Bounds on BeH₂⁴⁺ (isosceles triangle with apex angle 90°, R = 2 bohr) carried over from other molecules

Two electrons move in the continuum around fixed nuclei: H(1) and H(2) are each a distance R from Be, at an angle of 90°, where R = 2. In atomic units Ĥ = h₁ + h₂ + 1/r₁₂, with h = −∇²/2 − 1/r_H(1) − 4/r_Be − 1/r_H(2). Energies omit the nuclear repulsion, 2·4/2 + 1/2.828 ≈ 4.354. The point group is C2v, with H(1) at (0, 1.41, −0.94), Be at (0, 0, 0.47) and H(2) at (0, −1.41, −0.94). How well do certified results for other charges and sizes bound the energy E of its lowest singlet and triplet, with no new integral?

Bounds are rounded outwards (lower ones down, upper ones up), with L/κ and its weighted sum rounded down and the cost of missing charge up. Percentages come from the printed numbers.

Let another molecule have the certified lower bound L, and fit on some of these centres when enlarged κ times. Scaling gives κT − ΣZ/r + 1/r₁₂ ≥ L/κ with its charges Z, where T is the kinetic energy. Averaging over equivalent placings shares those charges out. From a library of solved molecules of comparable charge and size, a linear program picks some, with weights w that use no more repulsion than Ĥ has (Σw ≤ 1), and leave a share t = 1 − Σwκ ≥ 0 of T. If charges totalling z are missing once w is rounded down, they and tT are bounded like a hydrogenic atom, which costs z²/t for singlets and 5z²/(8t) for triplets. Then E is at least Σ wL/κ less that cost. Each row names a molecule, its charges and the centres that it is put on, and κ is the first two centres' distance here over that in the molecule (rounded up if irrational). The linear program is run with molecules of up to two and then three centres, and a run is left out if it closes under a tenth of the remaining gap to the direct upper bound below.

singlets of diatomics | L | κ | Z at H(1) | Z at Be | L/κ | w
BeHe⁴⁺ (4, 2) on Be, H(1) | −15.664 | 2/2 = 1 | 1 | 4 | −15.664 | 1
weighted sum |  | 1 | 1 | 4 | −15.6640 | 1

No charge is missing, so E ≥ −15.6640. From above, the library's best singlet trial function for this shape, that of BeHeH⁵⁺ (2, 4, 1) on H(1), Be, H(2), with κ = 1, has T ≤ 13.625, 1/r₁₂ ≤ 2.187 and Σ1/r ≥ 1.008 at H(1), 7.364 at Be and 1.003 at H(2), so E ≤ 13.625 + (2.187 − 1.008 − 4·7.364 − 1.003) ≤ −15.655.

triplets of diatomics | L | κ | Z at H(1) | Z at Be | L/κ | w
BeHe⁴⁺ (4, 2) on Be, H(1) | −12.552 | 2/2 = 1 | 1 | 4 | −12.552 | 1
weighted sum |  | 1 | 1 | 4 | −12.5520 | 1

No charge is missing, so E ≥ −12.5520.

triplets of up to three centres | L | κ | Z at H(1) | Z at Be | L/κ | w
LiH₂³⁺ (1, 3, 1) on H(1), Be, H(2) | −6.989 | 2/2.5 = 0.8 | 1 | 3 | −8.737 | 0.764
CH₂⁶⁺ (1, 6, 1) on H(1), Be, H(2) | −24.392 | 2/1.5 = 4/3 | 1 | 6 | −18.294 | 0.235
weighted sum |  | 3467/3750 | 0.999 | 3.702 | −10.9742 | 0.999

With z = 2·0.001 + 0.298 and t = 283/3750, E ≥ −10.9742 − 0.7454 = −11.7196. From above, the library's best triplet trial function for this shape, that of LiH₂³⁺ (1, 3, 1) on H(1), Be, H(2), with κ = 0.8, has T ≤ 5.284, 1/r₁₂ ≤ 0.492 and Σ1/r ≥ 1.062 at H(1)/H(2) and 3.546 at Be, so E ≤ 5.284/0.8² + (0.492 − 2·1.062 − 4·3.546)/0.8 ≤ −11.513.

Solving this system directly shows the losses. In brackets is each bound's distance from the direct upper bound, relative to the ionization energy (the ion's ground energy, from a separate trial function, less this level's upper bound: −9.001 + 15.659 = 6.658 for ¹A₁, −9.001 + 11.588 = 2.587 for ³A₁):

spin | direct enclosure | direct, without electron repulsion | carried lower bounds | carried upper bound
singlet | [−15.65907700, −15.65906940] | −18.010 (35%) | −15.6640 (0.074%) | −15.655 (0.061%)
triplet | [−11.588844, −11.588556] | −12.327 (29%) | −12.5520 (37%), −11.7196 (5.1%) | −11.513 (2.9%)

The carried bounds alone put the triplet at least 3.9354 above the singlet.